Quantum Max Cut on a graph with 6 vertices and 8 edges, with weights

On 6 qubits, hᵢⱼ = (1 − SWAPᵢⱼ)/2 projects on a singlet. Bound the top eigenvalue λ of Σ w hᵢⱼ over the 8 edges:
w = 2 on 2–3, 2–5, 2–6
w = 1 on 1–2, 2–4, 3–4, 4–5, 4–6

Bounds are rounded outwards (lower ones down, upper ones up). Percentages come from the printed bounds, and the share of λ that the matching achieves is rounded down.

Any state's score bounds λ from below. A maximum cut, {1,3,5,6} | {2,4}, misses 2–4, and scores 10/2 as a product state. Singlets on the matching 2–6, 3–4 leave 1/4 on the other edges, and score 3 + 8/4 = 5.

From above, a star of d edges has Σh ≤ (d+1)/2, so the positive parts of 2⟨h⟩ − 1 form a fractional matching. Its dual, yᵢ + yⱼ ≥ w with y = 2 on {2} and 1 on {4} (0 elsewhere), gives λ ≤ (11 + 3)/2 = 7.

Squares of Hermitian operators are nonnegative, and expand by h² = h and {hᵢⱼ, hᵢₖ} = (hᵢⱼ + hᵢₖ − hⱼₖ)/2.
  (7 − 2h₁₂ − 3(h₂₃ + h₂₅ + h₂₆))² = 49 − 15h₁₂ − 21(h₂₃ + h₂₅ + h₂₆) − 3(h₁₃ + h₁₅ + h₁₆) − 4.5(h₃₅ + h₃₆ + h₅₆), weight 2
  (9 − 2h₁₂ − 4(h₂₃ + h₂₅ + h₂₆))² = 81 − 20h₁₂ − 36(h₂₃ + h₂₅ + h₂₆) − 4(h₁₃ + h₁₅ + h₁₆) − 8(h₃₅ + h₃₆ + h₅₆), weight 3
  (2 − (h₂₄ + h₃₄ + h₄₅ + h₄₆))² = 4 − 1.5(h₂₄ + h₃₄ + h₄₅ + h₄₆) − 0.5(h₂₃ + h₂₅ + h₂₆ + h₃₅ + h₃₆ + h₅₆), weight 60
The weighted sum is ≥ 0, with constant 2×49 + 3×81 + 60×4 = 581. Dropping non-edges, each coefficient of −h should reach 90w:
  1–2: 2×15 + 3×20 = 90
  2–3, 2–5, 2–6: 2×21 + 3×36 + 60×0.5 = 180
  2–4: 60×1.5 = 90
  3–4, 4–5, 4–6: 60×1.5 = 90
So λ ≤ 581/90 < 6.4556.

Diagonalization certifies 6.40739 ≤ λ ≤ 6.40740. Measured from the lower end, the stars are 9.2% off and these squares 0.75%. At level k of a hierarchy, a semidefinite program finds the best sum of squares of degree-k polynomials in Paulis or swaps:
  Pauli level 1 (7 moments): λ ≤ 9.5001, 48% off
  swap level 1 (19 moments): λ ≤ 6.40740, <0.001% off
  Pauli level 2 (19 moments): λ ≤ 6.40740, <0.001% off
  swap level 2 (23 moments): λ ≤ 6.40740, <0.001% off

Total spin 3 scores 0. For each lower total spin S, the top eigenvalue, and its bound from swap level 1 with ⟨hS²⟩ = S(S+1)⟨h⟩ imposed:
  S = 2, irrep [5,1], dimension 6 − 1 = 5: x/2 ≈ 4.932, where x³ − 16x² + 66x − 54 = 0; bound 4.932
  S = 1, irrep [4,2], dimension 15 − 6 = 9: x/2 ≈ 6.407, where x³ − 28x² + 250x − 710 = 0; bound 6.408
  S = 0, irrep [3,3], dimension 20 − 15 = 5: 6; bound 6.001
Only S = 1 has a bound reaching λ.

By the printed squares alone, the matching achieves 5/6.4556 ≥ 77.4% of λ.